The low levels of an electron and 6 charges in a centred trigonal bipyramid

Centre 1 (charge 4) is at (0,0,0); centres 2–4 (charge −0.1) are at height z = 0, 4 from the z axis, at azimuths 0°, 120° and 240°; centre 5 (charge −0.1) is at (0,0,4); centre 6 (charge −0.1) is at (0,0,−4). They are held fixed. An electron in ℝ³, at distances r₁, …, r₆ from them, has H = −½Δ − 4/r₁ + 0.1/r₂ + … + 0.1/r₆ in atomic units. Which levels lie below −0.605, and in what order?

Bounds are rounded outwards (lower ones down, upper ones up). Gaps come from the printed bounds.

The point group D₃h makes the sites within {2–4} and {5,6} equivalent. Its 6 symmetry sectors are named here by a function that belongs to each, about the centroid, (s) being the invariant one and φ the azimuth; (x,y) and (xz) are 2-fold. The second level of (s) is called 2(s). One s orbital on each of the 6 sites spans 3×(s), (x,y) and (z), and the 18 p orbitals span 2×(s), 4×(x,y), 3×(z), 2×(xz) and (sin 3φ).

Charge 4 alone has shells at −8, −2 and −8/9, and the others add 0.125 at its site. First-order perturbation theory within each shell is uncertified, and its states, described in brackets, needn't resemble the true ones. Matched to each sector's levels by rank, it puts 1(s) (1s) near −7.875, 1(x,y) (2p) near −1.875, 2(s) (2s) near −1.875, 1(z) (2p) near −1.874, 2(x,y) (mostly 3p) near −0.7741, 3(s) (mostly 3s) near −0.7697, 1(xz) (3d) near −0.7683, 2(z) (3p) near −0.7649, 3(x,y) (mostly 3d) near −0.7609 and 4(s) (mostly 3d) near −0.7579.

By Birman–Schwinger, the levels below −(1.1)²/2 are as many as the eigenvalues above 1.1 of Σ ZᵢPᵢₙ/n, where Zᵢ is site i's charge and Pᵢₙ projects on its shell n of Sturmians (hydrogen orbitals with exponent 1.1) in the inner product of −½Δ + 0.605. Past shell N, 0 ≤ 1/n ≤ 1/(N+1). The count is largest with 1/(N+1) for the charge 4 and 0 for the negative ones, and smallest the other way round. The larger count is finite once 4/(N+1) < 1.1, from N = 3 on. Interval arithmetic gives these numbers of levels in each sector, and of states in all:
N | (s) | (x,y) | (z) | (xz) | others | states | time
2 | ≥2 | ≥1 | ≥1 | ≥0 | ≥0 | ≥5 | 20 ms
3 | 4 | 3 | 2 | 1 | 0 | 14 | 40 ms
So exactly 14 states, not counting spin, lie below −0.605.

Moving the exponent from 1.1 until a count changes encloses each level E.
level | N=4 (0.3 s) | N=8 (0.9 s) | N=11 (4.1 s) | functions | last gap/(−E)
1(s) | [−8.0, −7.6] | [−8.00, −7.77] | [−7.95, −7.82] | 348 | 2%
2(s) | [−1.96, −1.78] | [−1.896, −1.838] | [−1.894, −1.852] | 348 | 2%
3(s) | [−0.835, −0.731] | [−0.779, −0.756] | [−0.777, −0.759] | 348 | 2%
4(s) | [−0.823, −0.723] | [−0.773, −0.749] | [−0.763, −0.755] | 348 | 1%
1(x,y) | [−1.99, −1.79] | [−1.915, −1.859] | [−1.892, −1.868] | 546 | 1%
2(x,y) | [−0.844, −0.741] | [−0.793, −0.766] | [−0.785, −0.770] | 546 | 2%
3(x,y) | [−0.818, −0.723] | [−0.778, −0.752] | [−0.768, −0.757] | 546 | 1%
1(z) | [−1.99, −1.79] | [−1.914, −1.858] | [−1.892, −1.867] | 298 | 1%
2(z) | [−0.815, −0.722] | [−0.787, −0.752] | [−0.779, −0.759] | 298 | 3%
1(xz) | [−0.844, −0.740] | [−0.783, −0.765] | [−0.7729, −0.7674] | 458 | 0.7%
Of 35 pairs of levels in different sectors, these columns order 19, 19 and 21. N = 11 proves 1(s) < (2(s), 1(x,y), 1(z), not fully ordered) < (2(x,y), 2(z), 3(s), 1(xz), 3(x,y), 4(s), not fully ordered).

The counts are also what Lehmann's method needs. If (H−λ)(H+0.605) is negative on the span of m independent trial functions of a sector, the top m of its counted levels lie above λ. With Ritz's upper bounds, even-tempered s, p, d and f Gaussians of that symmetry give
1(s) in [−7.87530, −7.87498], 2(s) in [−1.87535, −1.87498], 3(s) in [−0.77153, −0.77055] and 4(s) in [−0.75902, −0.75830] (188 functions, 26 s);
1(x,y) in [−1.87545, −1.87527], 2(x,y) in [−0.77518, −0.77440] and 3(x,y) in [−0.76224, −0.76138] (176 functions, 21 s);
1(z) in [−1.87456, −1.87440] and 2(z) in [−0.76644, −0.76567] (117 functions, 7.4 s);
1(xz) in [−0.76920, −0.76847] (99 functions, 13 s).
Taking the better of each pair of bounds, 1(s) < (1(x,y), 2(s), overlapping) < 1(z) < 2(x,y) < 3(s) < 1(xz) < 2(z) < 3(x,y) < 4(s).

Among the pairs of levels in different sectors that the first-order estimate orders, these bounds confirm 34 and reverse none.

With all lengths times 1.5, N = 11 gives 1(s) in [−8.00, −7.83], 1(x,y) in [−1.950, −1.902], 2(s) in [−1.931, −1.888], 1(z) in [−1.949, −1.902], 2(x,y) in [−0.823, −0.803], 3(s) in [−0.816, −0.800], 1(xz) in [−0.818, −0.802], 2(z) in [−0.820, −0.793], 3(x,y) in [−0.817, −0.794] and 4(s) in [−0.812, −0.790]. These enclosures don't show that any pair changes order.